Sharing out the kinetic energy in H₈⁷⁺ as a piece of the simple cubic lattice

Nuclei 1–8, each of charge 1, are fixed at (0,1,1), (1,0,1), (1,1,1), (1,2,1), (2,1,0), (2,1,1), (2,1,2) and (3,1,1), in units of 0.6. An electron in ℝ³, at distances r₁, …, r₈ from them, has H = −½Δ − 1/r₁ − … − 1/r₈ in atomic units. How well do fragments of fewer than 8 nuclei bound its ground energy E from below?

Bounds are rounded outwards (lower ones down, upper ones up). Gaps, and the percentages of them closed, come from the printed bounds.

The point group D₂d makes the sites within {1,8}, {2,4,5,7} and {3,6} equivalent. The distances are
site | to 1 | to 2 | to 3 | to 4 | to 5 | to 6 | to 7 | to 8
1 | 0 | 0.849 | 0.6 | 0.849 | 1.34 | 1.2 | 1.34 | 1.8
2 | 0.849 | 0 | 0.6 | 1.2 | 1.04 | 0.849 | 1.04 | 1.34
3 | 0.6 | 0.6 | 0 | 0.6 | 0.849 | 0.6 | 0.849 | 1.2

If H is an average of Hamiltonians with charges on fewer sites, E is at least the average of their ground energies, since H's ground state is a trial state for each of these fragments. If each fragment's weight is shared among its images under D₂d, it's enough to match the total charges 2 on {1,8}, 4 on {2,4,5,7} and 2 on {3,6}. Single atoms do best with charge 8 each and the weights 1/4, 1/2 and 1/4, which gives E ≥ −32. For more sites, a search with linear programs picks weights, and charges in steps of 0.5. Beyond pairs it skips some sets of sites, favouring the most spread out. Pairs are certified in spheroidal coordinates, larger fragments by Birman–Schwinger.

With nearest-neighbour pairs:
−½Δ − 6/r₁ − 2/r₃ (sites 0.6 apart) ≥ −21.39, weight 1/3
−½Δ − 6/r₂ − 2/r₃ (sites 0.6 apart) ≥ −21.39, weight 2/3
The charges add up: (1/3)(6) = 2 on {1,8}; (2/3)(6) = 4 on {2,4,5,7}; (1/3)(2) + (2/3)(2) = 2 on {3,6}. So E ≥ −(1/3)(21.39) − (2/3)(21.39) ≥ −21.39.

With all pairs:
−½Δ − 4/r₁ − 4/r₆ (sites 1.2 apart) ≥ −11.79, weight 1/2
−½Δ − 4/r₂ − 4/r₄ (sites 1.2 apart) ≥ −11.79, weight 1/2
The charges add up: (1/2)(4) = 2 on {1,8}; (1/2)(8) = 4 on {2,4,5,7}; (1/2)(4) = 2 on {3,6}. So E ≥ −(1/2)(11.79) − (1/2)(11.79) ≥ −11.79.

With triples:
−½Δ − 1.5/r₁ − 2.5/r₃ − 3/r₈ (sites 0.6, 1.8, 1.2 apart) ≥ −8.18, weight 2/7
−½Δ − 3/r₁ − 3/r₅ − 3/r₇ (sites 1.34, 1.34, 1.2 apart) ≥ −10.11, weight 5/21
−½Δ − 2.5/r₂ − 2.5/r₄ − 2.5/r₆ (sites 1.2, 0.849, 0.849 apart) ≥ −9.70, weight 2/7
−½Δ − 3/r₂ − 3/r₄ − 3/r₆ ≥ −12.45, weight 4/21
The charges add up: (2/7)(4.5) + (5/21)(3) = 2 on {1,8}; (5/21)(6) + (2/7)(5) + (4/21)(6) = 4 on {2,4,5,7}; (2/7)(2.5) + (2/7)(2.5) + (4/21)(3) = 2 on {3,6}. So E ≥ −(2/7)(8.18) − (5/21)(10.11) − (2/7)(9.70) − (4/21)(12.45) ≥ −9.89.

With quadruples:
−½Δ − 1.5/r₁ − 2/r₂ − 2/r₄ − 2.5/r₆ (sites 0.849, 0.849, 1.2, 1.2, 0.849, 0.849 apart) ≥ −9.86, weight 1/6
−½Δ − 1.5/r₁ − 1.5/r₃ − 1.5/r₆ − 1.5/r₈ (sites 0.6, 1.2, 1.8, 0.6, 1.2, 0.6 apart) ≥ −6.84, weight 1/3
−½Δ − 2/r₁ − 2/r₃ − 1.5/r₆ − 2.5/r₈ ≥ −9.79, weight 1/6
−½Δ − 2.5/r₂ − 2.5/r₄ − 2.5/r₅ − 2.5/r₇ (sites 1.2, 1.04, 1.04, 1.04, 1.04, 1.2 apart) ≥ −11.69, weight 1/3
The charges add up: (1/6)(1.5) + (1/3)(3) + (1/6)(4.5) = 2 on {1,8}; (1/6)(4) + (1/3)(10) = 4 on {2,4,5,7}; (1/6)(2.5) + (1/3)(3) + (1/6)(3.5) = 2 on {3,6}. So E ≥ −(1/6)(9.86) − (1/3)(6.84) − (1/6)(9.79) − (1/3)(11.69) ≥ −9.46.

All 8 nuclei together, with 14 Sturmian shells each, give −9.0438 ≤ E ≤ −9.0415 in 1.3 s. Gaps are measured from −9.0415.
fragments | site sets tried | lower | gap/(−E) | previous gap closed | added time
atoms | 3 | −32 | 254% | – | –
nearest-neighbour pairs | 3 | −21.39 | 137% | 46% | 0.3 s
all pairs | 10 | −11.79 | 30% | 78% | 0.2 s
triples | 9 | −9.89 | 9.4% | 69% | 16 s
quadruples | 10 | −9.46 | 4.6% | 51% | 18 s

By weight, the chosen pairs are 1.20 apart, against 0.968 over all 28 pairs. Searching again without one pair and its equivalents takes −11.79 to −12.40 for {1,6} and −12.16 for {2,4}. The pair bound lets each fragment choose its own state, with these uncertified moments:
state | ⟨−½Δ⟩ | ⟨1/r⟩ at 1,8 | ⟨1/r⟩ at 2,4,5,7 | ⟨1/r⟩ at 3,6
{1,6}, charges 4, 4 | 7.03 | 2.35 | – | 2.35
{2,4}, charges 4, 4 | 7.03 | – | 2.35 | –
all 8 | 2.6 | 1.13 | 1.37 | 1.96
On average they pay 7.03 of kinetic energy for 18.8 of attraction, where the real state pays 2.6 for 11.6.